Casimir inequalities for a spin-(½, ½, ½, ½, 3/2) Heisenberg strip with five sites and one octagon per cell

Each cell n ∈ ℤ has spins aₙ, bₙ, cₙ, dₙ and fₙ of lengths ½, ½, ½, ½ and 3/2 (ħ = 1), and

H = Σₙ [aₙ·bₙ + cₙ·aₙ₊₁ + 2 (aₙ·dₙ + dₙ·aₙ₊₁ + bₙ·fₙ + fₙ·cₙ₊₁)].

Bound the ground-state energy per cell, e, in exact rationals by adding angular momenta.

Bounds and percentage ranges are rounded outwards (lower ends down, upper ends up). The gap and percentages come from the printed bounds.

Averaged over n, let x = ⟨aₙ·bₙ + cₙ·aₙ₊₁⟩/2, y = ⟨aₙ·dₙ + dₙ·aₙ₊₁⟩/2 and z = ⟨bₙ·fₙ + fₙ·cₙ₊₁⟩/2, so that e = 2x + 4y + 4z. A block here is two groups of spins, with one coupling inside each and one between them. The pairs in a group of total length A add up to [A(A + 1) − Σs(s + 1)]/2, and groups of lengths A ≥ B have a scalar product in [−B(A + 1), AB]. A block's lowest level, averaged over its images under the lattice's symmetries, is a linear inequality on the means, and a linear program combines these.

Single bonds give x ≥ −3/4, y ≥ −3/4 and z ≥ −5/4, so e ≥ −3/2 − 3 − 5 = −19/2 = −9.5.

Blocks of three spins:
- b₁·(a₁ + f₁) ≥ −½×(2 + 1), so x + z ≥ −3/2 (the last optimum had −2).
- d₁·(a₁ + a₂) ≥ −½×(1 + 1), so y ≥ −1/2 (was −3/4).
Then e = 2(x + z) + 4y + 2z ≥ −3 − 2 − 5/2 = −15/2 = −7.5. An optimal point is x = −1/4, y = −1/2, z = −5/4. Such blocks of four, five or six gain nothing in x, y and z alone.

All two-group blocks of up to six among seven consecutive spins (ordered a₁, b₁, c₁, d₁, f₁, a₂, …), with 20 unknowns, stay at −15/2.

From above, take products of blocks in which two groups at full length are coupled to their least total spin. The projection theorem gives the moments, and a bond between blocks has their product. Periods of 1 and 2 cells were searched.
- Single spins, repeated every cell: point a₁, f₁ up and b₁, c₁, d₁ down. Then x = −1/4, y = −1/4 and z = −3/4, so e ≤ −9/2 = −4.5.
- Pairs, repeated every cell: couple d₁ with a₂ to a singlet, so that ⟨d₁·a₂⟩ = −3/4; couple f₁ with c₂ to total spin 1, pointing down, so that ⟨f₁·c₂⟩ = −5/4, ⟨fᶻ₁⟩ = −5/4 and ⟨cᶻ₂⟩ = 1/4; point b₁ up. Then x = 0, y = (−3/4 + 0)/2 = −3/8 and z = (−5/8 − 5/4)/2 = −15/16, so e ≤ −21/4 = −5.25.
- Up to five spins, repeated every cell: couple f₁ with b₁ + c₂ (spin 1) to total spin ½, pointing up, so that, for example, ⟨b₁·f₁⟩ = −5/4, ⟨fᶻ₁⟩ = 5/6 and ⟨bᶻ₁⟩ = −1/6; couple d₁ with a₂ to a singlet, so that ⟨d₁·a₂⟩ = −3/4. Then x = 0, y = (−3/4 + 0)/2 = −3/8 and z = −5/4, so e ≤ −13/2 = −6.5.

Numerically, weighted clusters of 11 spins certify e ≥ −7.089 (0.2 s for the best cluster tried), and a matrix-product state of bond dimension 32 certifies e ≤ −6.933 (0.8 s). The gap between the rational bounds −15/2 and −13/2 is 1.00, about 14% of |e| ≈ 6.933. By the numerical bounds, the rational lower bound's own error is 41 to 57% of that gap.

The matrix-product state has x = −0.135, y = −0.430 and z = −1.236 (uncertified). Its excess over −15/2, which includes its own error, is the sum of each inequality's slack times its multiplier:

inequality | slack | multiplier | product
x + z ≥ −3/2 | 0.129 | 2 | 0.258
y ≥ −1/2 | 0.070 | 4 | 0.280
z ≥ −5/4 | 0.014 | 2 | 0.028

These products, from the rounded means, add up to 0.566.

With coupling J on the y and z bonds, e = 2x + 2Jy + 2Jz. Other blocks then matter too:
- a₂·(c₁ + b₂) ≥ −½×(1 + 1), so x ≥ −1/2.
- a₂·(c₁ + d₁ + b₂) ≥ −½×(3/2 + 1), so 2x + y ≥ −5/4.
- a₂·(c₁ + d₁ + b₂ + d₂) ≥ −½×(2 + 1), so x + y ≥ −3/4.

J | optimal x, y, z | e ≥
0 to 1/2 | −1/2, −1/4, −1 | −1 − (5/2)J
1/2 to 4 | −1/4, −1/2, −5/4 | −1/2 − (7/2)J